Local energies for two bosons and an impurity on a star with three arms

The bonds ⟨ij⟩ are 1–2, 1–3, 1–4. Two bosons hop with amplitude −t and an impurity with −t′. Two bosons on one site have energy U, and each boson on the impurity's site adds V. Enclose the lowest eigenvalue E₀ for
  (a) t = 1; t′ = 1; U = 2; V = 6
  (b) t = 3; t′ = 2; U = 8; V = 2

Bounds are rounded outwards (lower ones down, upper ones up). Percentages come from the rounded numbers as printed.

(a) Let ψ depend on the particles' sites, in the order named. No off-diagonal element is positive, so by Perron–Frobenius some ground state is nonnegative and has every symmetry. Up to the site permutations (2 3 4) and (2 3), and exchanging the bosons, the amplitudes (with their weights) are ψ₁ on [1,1,1] (1), ψ₂ on [1,1,2] (3), ψ₃ on [1,2,1] (6), ψ₄ on [1,2,2] (6), ψ₅ on [1,2,3] (12), ψ₆ on [2,2,1] (3), ψ₇ on [2,2,2] (3), ψ₈ on [2,2,3] (6), ψ₉ on [2,3,1] (6), ψ₁₀ on [2,3,2] (12), ψ₁₁ on [2,3,4] (6). The weight w counts the configurations that share an amplitude. H is symmetric for the squared norm Σ wψ², and ⟨H⟩ = Σ wψ(Hψ)/Σ wψ². On the amplitudes, H acts as
  (Hψ)₁ = 14ψ₁ − 3ψ₂ − 6ψ₃
  (Hψ)₂ = −ψ₁ + 2ψ₂ − 2ψ₄ − 4ψ₅
  (Hψ)₃ = −ψ₁ + 6ψ₃ − ψ₄ − 2ψ₅ − ψ₆ − 2ψ₉
  (Hψ)₄ = −ψ₂ − ψ₃ + 6ψ₄ − ψ₇ − 2ψ₁₀
  (Hψ)₅ = −ψ₂ − ψ₃ − ψ₈ − ψ₁₀ − ψ₁₁
  (Hψ)₆ = −2ψ₃ + 2ψ₆ − ψ₇ − 2ψ₈
  (Hψ)₇ = −2ψ₄ − ψ₆ + 14ψ₇
  (Hψ)₈ = −2ψ₅ − ψ₆ + 2ψ₈
  (Hψ)₉ = −2ψ₃ − 2ψ₁₀ − ψ₁₁
  (Hψ)₁₀ = −ψ₄ − ψ₅ − ψ₉ + 6ψ₁₀
  (Hψ)₁₁ = −2ψ₅ − ψ₉
The row sums are 5, −5, −1, 1, −5, −3, 11, −1, −5, 3, −3, so E₀ ≥ −5 (Gershgorin).

For any positive ψ, the lowest level is a weighted average of the entry-by-entry ratios Hψ/ψ, as the overlap of ψ with that nonnegative ground state shows. So the least ratio is a lower bound (Barta), while ⟨H⟩ is an upper bound. ψ = (3, 6, 4, 2, 6, 3, 1, 3, 5, 2, 5) gives Hψ = (0, −19, −6, −3, −20, −9, 7, −9, −17, −1, −17), with ratios of about 0, −3.17, −1.5, −1.5, −3.33, −3, 7, −3, −3.4, −0.5, −3.4. The least gives E₀ ≥ −17/5 = −3.4, and ⟨H⟩ = (−342 − 144 − 36 − 1440 − 81 + 21 − 162 − 510 − 24 − 510)/(9 + 108 + 96 + 24 + 432 + 27 + 3 + 54 + 150 + 48 + 150) = −1076/367 ≤ −2.9318.

ψ = (6, 16, 9, 4, 17, 7, 1, 8, 14, 4, 16) gives Hψ = (−18, −50, −25, −10, −53, −21, −1, −25, −42, −11, −48), with ratios of about −3, −3.125, −2.78, −2.5, −3.12, −3, −1, −3.125, −3, −2.75, −3. The least gives E₀ ≥ −25/8 = −3.125, and ⟨H⟩ = (−108 − 2400 − 1350 − 240 − 10812 − 441 − 3 − 1200 − 3528 − 528 − 4608)/(36 + 768 + 486 + 96 + 3468 + 147 + 3 + 384 + 1176 + 192 + 1536) = −4203/1382 ≤ −3.0412.

Hence −3.125 ≤ E₀ ≤ −3.0412, a gap of 2.8% of the trial energy's depth below the best unsymmetrized configuration (at 0). Numerically (uncertified) E₀ ≈ −3.0442, so the lower bound has 96% of the slack.

(b) Now
  (Hψ)₁ = 12ψ₁ − 6ψ₂ − 18ψ₃
  (Hψ)₂ = −2ψ₁ + 8ψ₂ − 6ψ₄ − 12ψ₅
  (Hψ)₃ = −3ψ₁ + 2ψ₃ − 2ψ₄ − 4ψ₅ − 3ψ₆ − 6ψ₉
  (Hψ)₄ = −3ψ₂ − 2ψ₃ + 2ψ₄ − 3ψ₇ − 6ψ₁₀
  (Hψ)₅ = −3ψ₂ − 2ψ₃ − 3ψ₈ − 3ψ₁₀ − 3ψ₁₁
  (Hψ)₆ = −6ψ₃ + 8ψ₆ − 2ψ₇ − 4ψ₈
  (Hψ)₇ = −6ψ₄ − 2ψ₆ + 12ψ₇
  (Hψ)₈ = −6ψ₅ − 2ψ₆ + 8ψ₈
  (Hψ)₉ = −6ψ₃ − 4ψ₁₀ − 2ψ₁₁
  (Hψ)₁₀ = −3ψ₄ − 3ψ₅ − 2ψ₉ + 2ψ₁₀
  (Hψ)₁₁ = −6ψ₅ − 2ψ₉
The row sums are −12, −12, −16, −12, −14, −4, 4, 0, −12, −6, −8, so E₀ ≥ −16.

ψ = (6, 5, 6, 4, 5, 3, 2, 2, 5, 3, 4) gives Hψ = (−66, −56, −73, −43, −54, −24, −6, −20, −56, −31, −40), with ratios of about −11, −11.2, −12.17, −10.75, −10.8, −8, −3, −10, −11.2, −10.33, −10. The least gives E₀ ≥ −73/6 ≥ −12.1667, and ⟨H⟩ = (−396 − 840 − 2628 − 1032 − 3240 − 216 − 36 − 240 − 1680 − 1116 − 960)/(36 + 75 + 216 + 96 + 300 + 27 + 12 + 24 + 150 + 108 + 96) = −1032/95 ≤ −10.8631.

ψ = (20, 16, 20, 12, 15, 8, 4, 6, 16, 9, 11) gives Hψ = (−216, −164, −224, −130, −166, −88, −40, −58, −178, −95, −122), with ratios of about −10.8, −10.25, −11.2, −10.83, −11.07, −11, −10, −9.67, −11.125, −10.56, −11.09. The least gives E₀ ≥ −56/5 = −11.2, and ⟨H⟩ = (−4320 − 7872 − 26880 − 9360 − 29880 − 2112 − 480 − 2088 − 17088 − 10260 − 8052)/(400 + 768 + 2400 + 864 + 2700 + 192 + 48 + 216 + 1536 + 972 + 726) ≤ −10.9399.

Hence −11.2 ≤ E₀ ≤ −10.9399, a gap of 2.4% of the trial energy's depth below the best unsymmetrized configuration (at 0). Numerically E₀ ≈ −10.9482, so the lower bound has 97% of the slack.